The saturation field of the extended Hubbard model of poly(1,4-fulvenylene)

An infinite chain of C6H4 units is modelled by one π orbital on each of the sites A, B, C, D, E, F (carbon). Each cell's bonds, with the far end's cell offset in brackets, are of five types:
  α: A–B, C–D, with t = 2.6
  β: E–F, with t = 2.6
  γ: A–E, D–E, with t = 2.2
  δ: B–C, with t = 2.2
  ζ: D–A(1), with t = 2.2
Coordination numbers are 3 for A, D and E, 2 for B and C, and 1 for F.

  H = Σ_bonds [−t T_ij + V q_i q_j] + Σ_sites (U/2) q_i²,

with T_ij = Σ_σ (c†_iσ c_jσ + h.c.) and q_i = n_i − 1. Here V = 4 and U = 10. Energies are in eV. There is n = 1 electron per site. A field adds −ω times the total Sᶻ. What is the least ω = ω_c at which the state with all spins up is a ground state?

Bounds are rounded outwards (lower ones down, upper ones up), and Lanczos's values of Δ up. Percentages come from the printed bounds.

A lower bound on ω_c. The polarized state cannot hop, and is an eigenstate of H with energy 0 per site. If one flipped spin changes H by Δ, a dilute gas of them wins for ω < −Δ. Apply 3 S⁻_A − S⁻_B − S⁻_C + 3 S⁻_D − 3 S⁻_E + S⁻_F, summed over the cells R with phase exp(ikR) at k = π. Lanczos's recursion from this state has the diagonal elements 0, 6, ≈9.9969, ≈9.7867, ≈9.1710 and squared couplings 56.48, ≈36.364, ≈35.506, ≈31.695. Numbers marked ≈ are rounded from exact fractions, which the later steps use. Two vectors give Δ = 3 − √(9 + 56.48) ≤ −5.0919, and further ones −5.8856, −6.0209 and −6.0450.
A larger basis has every configuration, up to translation, that H reaches in a few steps from a flip within one site. With 138 of them, the lowest Δ is about −5.655 at k = 0, −5.709 at π/6, −5.812 at π/3, −5.910 at π/2, −5.986 at 2π/3, −6.035 at 5π/6 and −6.051 at π. At k = π the proved bounds are:
steps | configurations | ω_c is at least
1 | 20 | 5.0928
2 | 42 | 5.9244
3 | 66 | 6.0351
4 | 92 | 6.0494
6 | 138 | 6.0512
Going on to 282 configurations adds nothing at this precision.
The flip can also fall apart. A hole at k = π changes H by at most −0.4127, and a distant down electron at k = 0 by at most −0.9822, so ω_c ≥ 1.3949, which is no better.

An upper bound. Spread the terms of one cell of H − ωSᶻ − μ Σ q_i over equivalent places in a cluster operator h, or in several (I, II, …). The whole is then a positive sum of symmetric copies of these, so if all spins up is lowest in each, it is an exact ground state. The table has the least ω for which this was proved, with each type of term's total shared equally and with the shares optimized. In equal sharing, each of several clusters counts once for every symmetric copy that it has per cell. The equivalent sites are A ~ D and B ~ C. Sites are named by position, so B1 is site B of cell 1.
row | sites | bonds | equal weights | optimized | excess over 6.0512 | seconds
(a) | A0 B0 E0; A0 E0 F0; A0 B0 C0; C0 D0 A1 | 1α 1γ; 1β 1γ; 1α 1δ; 1α 1ζ | 12.415 | 9.584 | 58% | 1
(b) | A0 B0 C0; A0 E0 F0; C0 D0 A1 | 1α 1δ; 1β 1γ; 1α 1ζ | 13.297 | 9.803 | 62% | 0.6
(c) | A0 B0 E0 F0; B0 C0 D0 A1 | 1α 1β 1γ; 1α 1δ 1ζ | 12.429 | 9.296 | 54% | 0.7
(d) | C0 D0 E0 A1; A0 B0 C0 D0; A0 D0 E0 F0 | 1α 1γ 1ζ; 2α 1δ; 1β 2γ | 11.457 | 7.742 | 28% | 0.8
(e) | A0 B0 C0 E0 F0; C0 D0 E0 F0 A1 | 1α 1β 1γ 1δ; 1α 1β 1γ 1ζ | 10.097 | 7.709 | 27% | 2
(f) | B0 C0 D0 E0 A1; A0 B0 D0 E0 F0 | 1α 1γ 1δ 1ζ; 1α 1β 2γ | 11.925 | 7.438 | 23% | 2
(g) | B0 C0 D0 E0 F0 A1 | 1α 1β 1γ 1δ 1ζ | 12.659 | 7.412 | 22% | 0.9
(h) | A0 B0 C0 D0 E0 F0 A1 | 2α 1β 2γ 1δ 1ζ | 8.106 | 6.510 | 7.6% | 5

Row (h) is best, and equal weights reach only 8.106. Result: 6.0512 ≤ ω_c ≤ 6.51 eV. So no larger complex can lie more than 0.4588 per flip below the best of the trial states. The upper bound comes from row (h), by a separate certificate that is not shown.